The third electron miniband of a nonpolar GaN/AlGaN superlattice with six layers in 6.8 nm

At zero in-plane momentum, an electron's envelope u(z) has H = −(d/dz) p (d/dz) + V, with p = (38.1/m) meV nm² for a relative mass m. These model layers repeat without end:

layer | material | d (nm) | V (meV) | m
1 | Al0.5Ga0.5N | 0.8 | 850 | 0.26
2 | GaN | 1.5 | 0 | 0.2
3 | Al0.1Ga0.9N | 0.5 | 160 | 0.21
4 | Al0.5Ga0.5N | 1 | 850 | 0.26
5 | GaN | 2 | 0 | 0.2
6 | Al0.1Ga0.9N | 1 | 160 | 0.21

Enclose miniband 3 for all Bloch vectors, in meV.

All bounds are rounded outwards (lower ones down, upper ones up). Widths, gaps and percentages come from the printed bounds.

A free (Neumann) cut lets u jump, so it can only lower the levels. A hard (Dirichlet) one forces u = 0, and can only raise them. Neither leaves any dependence on the Bloch vector. Cutting all six interfaces leaves boxes with levels V + p(jπ/d)², from j = 0 if free and j = 1 if hard. Here p ≈ 146.54, 190.50, 181.429, 146.54, 190.50, 181.429 and pπ²/d² ≈ 2259.8, 835.63, 7162.5, 1446.3, 470.04, 1790.6. Rounded outwards, the free levels start 0, 0, 160, 160 and the hard ones 471, 836, 1881, 1951.

Cutting through the middles of layers 1 and 4 leaves two wells.

between layers | lowest free levels ≥ | lowest hard levels ≤
1 and 4 | 186.4, 671.9 | 254.9, 983.4
4 and 1 | 131.3, 447.8, 859.6 | 156.6, 575.2, 1185.1

Sorted, these put miniband 3 in [447.8, 575.2] and miniband 4 above 671.9, which proves a gap between them.

Each level is certified by a count. A layer's solution with end values u and w gives ⟨H − E⟩ = a(u² + w²) − 2buw, where q = √(|E − V|/p), a = pq cot qd and b = pq/sin qd (hyperbolic if E < V). Adding these forms gives an exact Schur complement, a cyclic matrix in which neighbouring interfaces couple by −b (the last by +b if u is antiperiodic). So the levels below E number Σ ⌊qd/π⌋, over layers with E > V, plus that matrix's negative pivots (Wittrick–Williams).

By Floquet theory the bottom of miniband 3 is the third periodic level. At E = 489.4, with p and q unrounded in the later columns:

layer | E − V | q | qd | a | b
1 | −360.6 | 1.5687 | 1.255 | 270.545 | 142.664
2 | 489.4 | 1.6028 | 2.404 | −336.175 | 454.141
3 | 329.4 | 1.3474 | 0.674 | 306.221 | 391.834
4 | −360.6 | 1.5687 | 1.569 | 250.730 | 100.118
5 | 489.4 | 1.6028 | 3.206 | 4760.987 | −4770.768
6 | 329.4 | 1.3474 | 1.347 | 55.529 | 250.691

From the interface before layer 1, the diagonal is 326.074, −65.630, −29.954, 556.951, 5011.717, 4816.516 and the corner entry −250.691. These rounded entries have pivots 326, −128, 1581, 460, 4990, 0.30, of the same signs as the exact ones, so the count is 1 + 1 = 2 and the bottom is above 489.4.

The top of miniband 3 is the third antiperiodic level. At E = 515.3:

layer | E − V | q | qd | a | b
1 | −334.7 | 1.5113 | 1.209 | 264.785 | 145.137
2 | 515.3 | 1.6447 | 2.467 | −391.781 | 501.654
3 | 355.3 | 1.3994 | 0.700 | 301.613 | 394.249
4 | −334.7 | 1.5113 | 1.511 | 244.126 | 102.720
5 | 515.3 | 1.6447 | 3.289 | 2104.726 | −2127.918
6 | 355.3 | 1.3994 | 1.399 | 43.945 | 257.668

From the interface before layer 1, the diagonal is 308.730, −126.996, −90.168, 545.739, 2348.852, 2148.671 and the corner entry 257.668. These rounded entries have pivots 309, −195, 1199, 416, 2323, −0.0083, of the same signs as the exact ones, so the count is 1 + 2 = 3 and the top is below 515.3.

Bisecting on the same count gives the levels for each choice of cut:

cut at | bottom ≥ | top ≤ | excess over the last row's width | time
every interface | 160 | 1881 | 6565% | –
every barrier | 447.8 | 575.2 | 393% | 0.2 s
middle of layer 1 only | 468.1 | 538.7 | 173% | 43 ms on average
middle of layer 2 only | 271 | 650 | 1368% | –
middle of layer 3 only | 487.4 | 518.9 | 22% | –
middle of layer 4 only | 477.1 | 532.6 | 115% | –
middle of layer 5 only | 227 | 687 | 1682% | –
middle of layer 6 only | 487 | 725 | 822% | –
no cut | 489.48 | 515.30 | – | 32 ms

The free cut in layer 1 loses about 21 at the bottom. Adding γu² just after it and subtracting γu² just before it changes nothing in the uncut crystal, but makes the bound 483.29 at γ = −86, 489.47 at γ = −170 and 374.50 at γ = −350 meV nm. These γ are chosen from the uncut crystal's edge state, as about half, once and twice its p(du/dz)/u ≈ −173 there.

With no cut, the bottom is also at most 489.49 and the top at least 515.29, so the width lies in [25.80, 25.82]. Miniband 2 ends in [222.97, 222.98], so the gap below lies in [266.50, 266.52]. Miniband 4 starts in [740.61, 740.62], so the gap above lies in [225.31, 225.33].